The Neumann gap of a polyomino of 21 squares

· A B · · ·
C D E F G H
· I J K L M
N O P Q R ·
S · T · · ·
· · U · · ·

With ∂ψ/∂n = 0 on the boundary of these 21 unit squares, the continuum −∇² has λ₁ = 0. Bound λ₂. Where is its eigenfunction steepest?

Bounds are rounded outwards (lower ones down, upper ones up). Widths come from the printed bounds.

Let m be the mean of ψ on a square. Over adjacent pairs, Σ(m − m′)² ≤ ∫|∇ψ|², and the variance within the squares is at most ∫|∇ψ|²/π². Adding the variances between and within them gives 1/λ₂ ≤ 1/a + 1/π², where a is the gap of the squares' graph Laplacian.

Dropping AD, DI, FK, GL, HM, OP, PQ and QR leaves a tree. Join every pair of squares by its path. By Cauchy–Schwarz, 21/a is at most the largest total length of the paths through one link.

link | smaller side | sizes | each side's summed distances to it | total length
EJ | ABCDEFGH | 8, 13 | 12, 27 | 8×13 + 13×12 + 8×27 = 476
JK | KLMQR | 5, 16 | 6, 36 | 5×16 + 16×6 + 5×36 = 356
IJ | INOS | 4, 17 | 6, 37 | 4×17 + 17×6 + 4×37 = 318
IO | NOS | 3, 18 | 3, 54 | 3×18 + 18×3 + 3×54 = 270
KL | LMR | 3, 18 | 2, 53 | 3×18 + 18×2 + 3×53 = 249
EF | FGH | 3, 18 | 3, 46 | 3×18 + 18×3 + 3×46 = 246
JP | PTU | 3, 18 | 3, 41 | 3×18 + 18×3 + 3×41 = 231
NO | NS | 2, 19 | 1, 72 | 2×19 + 19×1 + 2×72 = 201
FG | GH | 2, 19 | 1, 64 | 2×19 + 19×1 + 2×64 = 185
PT | TU | 2, 19 | 1, 59 | 2×19 + 19×1 + 2×59 = 175
BE | AB | 2, 19 | 1, 49 | 2×19 + 19×1 + 2×49 = 155
DE | CD | 2, 19 | 1, 49 | 2×19 + 19×1 + 2×49 = 155
NS | S | 1, 20 | 0, 91 | 20 + 91 = 111
GH | H | 1, 20 | 0, 83 | 20 + 83 = 103
TU | U | 1, 20 | 0, 78 | 20 + 78 = 98
LM | M | 1, 20 | 0, 72 | 20 + 72 = 92
LR | R | 1, 20 | 0, 72 | 20 + 72 = 92
AB | A | 1, 20 | 0, 68 | 20 + 68 = 88
CD | C | 1, 20 | 0, 68 | 20 + 68 = 88
KQ | Q | 1, 20 | 0, 57 | 20 + 57 = 77

So a ≥ 3/68 and λ₂ ≥ 0.0439. The full Laplacian has the diagonal (2, 2, 1, 4, 4, 3, 3, 2, 3, 4, 4, 4, 2, 2, 3, 4, 3, 2, 1, 2, 1). With 0.226 taken off it, the pivots are 1.77, 1.21, 0.774, 1.66, 1.65, 2.17, 2.31, 1.34, 1.53, 1.00, 0.226, −11.8, 2.31, 1.77, 2.61, 4.10, 2.72, 1.07, 0.018, 1.33, 0.020. Only L's is negative, so a > 0.226 and λ₂ ≥ 0.220. From above, try a bilinear ψ with these corner values:

  ·   2   1   0   ·   ·   ·
  5   3   1  −3 −11 −16 −18
  4   5   3  −3 −10 −16 −18
 19  12   6  −1  −8 −14 −18
 20  17   8   3  −8 −11   ·
 21  22   9  10   ·   ·   ·
  ·   ·  11  11   ·   ·   ·

Summed from A to U, ∫|∇ψ|² = (16 + 60 + 12 + 48 + 160 + 340 + 184 + 24 + 262 + 292 + 318 + 240 + 64 + 220 + 420 + 274 + 526 + 144 + 76 + 156 + 16)/6 = 642, ∫ψ² = (118 + 30 + 654 + 348 + 88 + 1810 + 6412 + 10416 + 1648 + 202 + 1248 + 5304 + 9832 + 10510 + 4368 + 712 + 700 + 3852 + 14434 + 2094 + 3790)/36 = 4365/2 and ∫ψ = 3/4. Without its mean, ψ gives λ₂ ≤ 0.295. On triangles of diameter h, Crouzeix–Raviart elements with Liu's correction, and conforming linear ones, give these lower and upper bounds:

h | edges | lower | upper | width/upper | time
1 | 140 | 0.245 | 0.295 | 17% | 10 ms
1/2 | 532 | 0.259 | 0.279 | 7.2% | 20 ms
1/4 | 2072 | 0.2649 | 0.2724 | 2.8% | 50 ms
1/8 | 8176 | 0.2671 | 0.2700 | 1.1% | 0.3 s (also bounding λ₃ to λ₆)

As the last mesh also gives λ₃ ≥ 0.341, the level is simple. An accurate trial state spends these percentages of its kinetic energy in each square, uncertified:

 · <1  1  ·  ·  ·
<1  2  4  7  4  1
 ·  8  7  8  5  2
 7 13 10 11  3  ·
 3  ·  4  ·  ·  ·
 ·  · <1  ·  ·  ·

O, P and Q take 34% of it, on 14% of the area.